Lowest level of a nonomino with free, repulsive and attractive walls

A B · ·
C D E F
G H I ·

In the union of these 9 unit squares, a particle has the energy ∫|∇ψ|² + ∮αψ², so that ∂ψ/∂n + αψ = 0 on the boundary. Here α = −0.5 along the right of I; α = 3 along the left of ACG, the right of F and the bottom of F; and α = 0 (free, or Neumann) on every other wall. Bound the lowest eigenvalue λ, in the continuum, and decide its sign. Which shared edges matter most to the lower bound?

Bounds are rounded outwards (lower ones down, upper ones up). Gaps and losses come from the printed numbers.

A constant ψ gives λ ≤ (3×5 − 0.5×1)/9 = 29/18. Along a straight run of squares, the energy per unit probability is at least the lowest level of an interval with the same length and end coefficients.

direction | runs | length | α at the ends | level ≥
along x | AB | 2 | 0, 3 | 0.455
along x | CDEF | 4 | 3, 3 | 0.455
along x | GHI | 3 | −0.5, 3 | −0.206
along y | ACG, BDH | 3 | 0, 0 | 0
along y | EI | 2 | 0, 0 | 0
along y | F | 1 | 0, 3 | 1.421

No square's two runs are cheaper than G's, so slicing gives λ ≥ −0.206.

From above, try a piecewise bilinear ψ with these corner values:

 2  7  9  ·  ·
 2  7  9  7  2
 2  8 11  7  0
 2  8 11 17  ·

Summed over A to I, ∫|∇ψ|² = (150 + 24 + 184 + 52 + 64 + 226 + 216 + 54 + 256)/6 = 613/3 and ∫ψ² = (804 + 2316 + 904 + 2782 + 2632 + 688 + 1008 + 3276 + 4864)/36 = 9637/18. The integral of ψ² is 457/3 where α = −0.5 and 89/3 where α = 3. So λ ≤ 3909/9637 ≤ 0.4057.

Hersch's method gives each shared edge its own number p, and adds p∫ψ² over that edge to the energy on one side and −p∫ψ² on the other, which changes nothing in total. Each square then separates into intervals with these Robin coefficients at their ends (α at walls), and λ is at least the lowest square's level. The table gives each interval's two coefficients and its ground state, with rounded constants and coordinates measured within the square, and adds up the exact levels, each rounded down.

square | x ends: ground state | y ends: ground state | level ≥
A | (3, −0.58): sin(0.610x + 0.20) | (−0.12, 0): cosh(0.353(1−y)) | 0.372 − 0.125 = 0.247
B | (0.58, 0): cos(0.695(1−x)) | (−0.23, 0): cosh(0.499(1−y)) | 0.483 − 0.249 = 0.234
C | (3, −0.65): sin(0.472x + 0.16) | (−0.1, 0.12): cos(0.0891y + 0.84) | 0.222 + 0.007 = 0.229
D | (0.65, −0.25): cos(0.457x − 0.96) | (−0.17, 0.23): sin(0.143(1−y) + 0.56) | 0.209 + 0.020 = 0.229
E | (0.25, 1.21): cos(1.07x − 0.23) | (−0.71, 0): cosh(0.956(1−y)) | 1.152 − 0.915 = 0.237
F | (−1.21, 3): sinh(1.09(1−x) + 0.38) | (3, 0): cos(1.19(1−y)) | −1.184 + 1.421 = 0.237
G | (3, −0.69): sin(0.368x + 0.12) | (0, 0.1): cos(0.311y) | 0.135 + 0.096 = 0.231
H | (0.69, −0.36): sin(0.271x + 0.37) | (0, 0.17): cos(0.401y) | 0.073 + 0.160 = 0.233
I | (0.36, −0.5): cosh(0.579x + 0.73) | (0, 0.71): cos(0.755y) | −0.336 + 0.569 = 0.233

Hence λ ≥ 0.229, set by C and D. Subdividing tightens this. Each row below uses the optimal p on its grid for the lower bound, and Rayleigh–Ritz with piecewise biquadratic functions for the upper one. The best trial state's kinetic energy is 0.423. Graded parts grow as 1:3:5:… from both ends.

parts per side | numbers p | functions | lower | upper | gap/kinetic energy | time
1 | 11 | 51 | 0.234 | 0.321 | 21% | 8 ms
2 equal | 58 | 173 | 0.265 | 0.308 | 10% | 20 ms
4 graded | 260 | 633 | 0.288 | 0.300 | 2.8% | 30 ms
8 graded | 1096 | 2417 | 0.2950 | 0.2982 | 0.76% | 0.1 s
16 graded | 4496 | 9441 | 0.29709 | 0.29789 | 0.19% | 0.5 s

The attraction is too weak to pull λ below zero, which the printed certificate is the first to prove.

The undivided squares give 0.2347 with optimal p. Here one edge at a time is held at p = 0, a plain Neumann cut, and the others are re-optimized.

edge | size of its best p | λ ≥ | loss
E–I | 0.71 | −0.0472 | 0.2819
E–F | 1.21 | 0.0510 | 0.1837
H–I | 0.36 | 0.1540 | 0.0807
G–H | 0.69 | 0.1601 | 0.0746
A–B | 0.58 | 0.1940 | 0.0407
C–D | 0.64 | 0.1971 | 0.0376
D–E | 0.25 | 0.2121 | 0.0226
B–D | 0.23 | 0.2204 | 0.0143
D–H | 0.17 | 0.2288 | 0.0059
A–C | 0.12 | 0.2341 | 0.0006
C–G | 0.11 | 0.2341 | 0.0006

The largest p, 1.21 at E–F, isn't the most needed: its two squares hold 17% of the best trial state, and those of E–I hold 47%.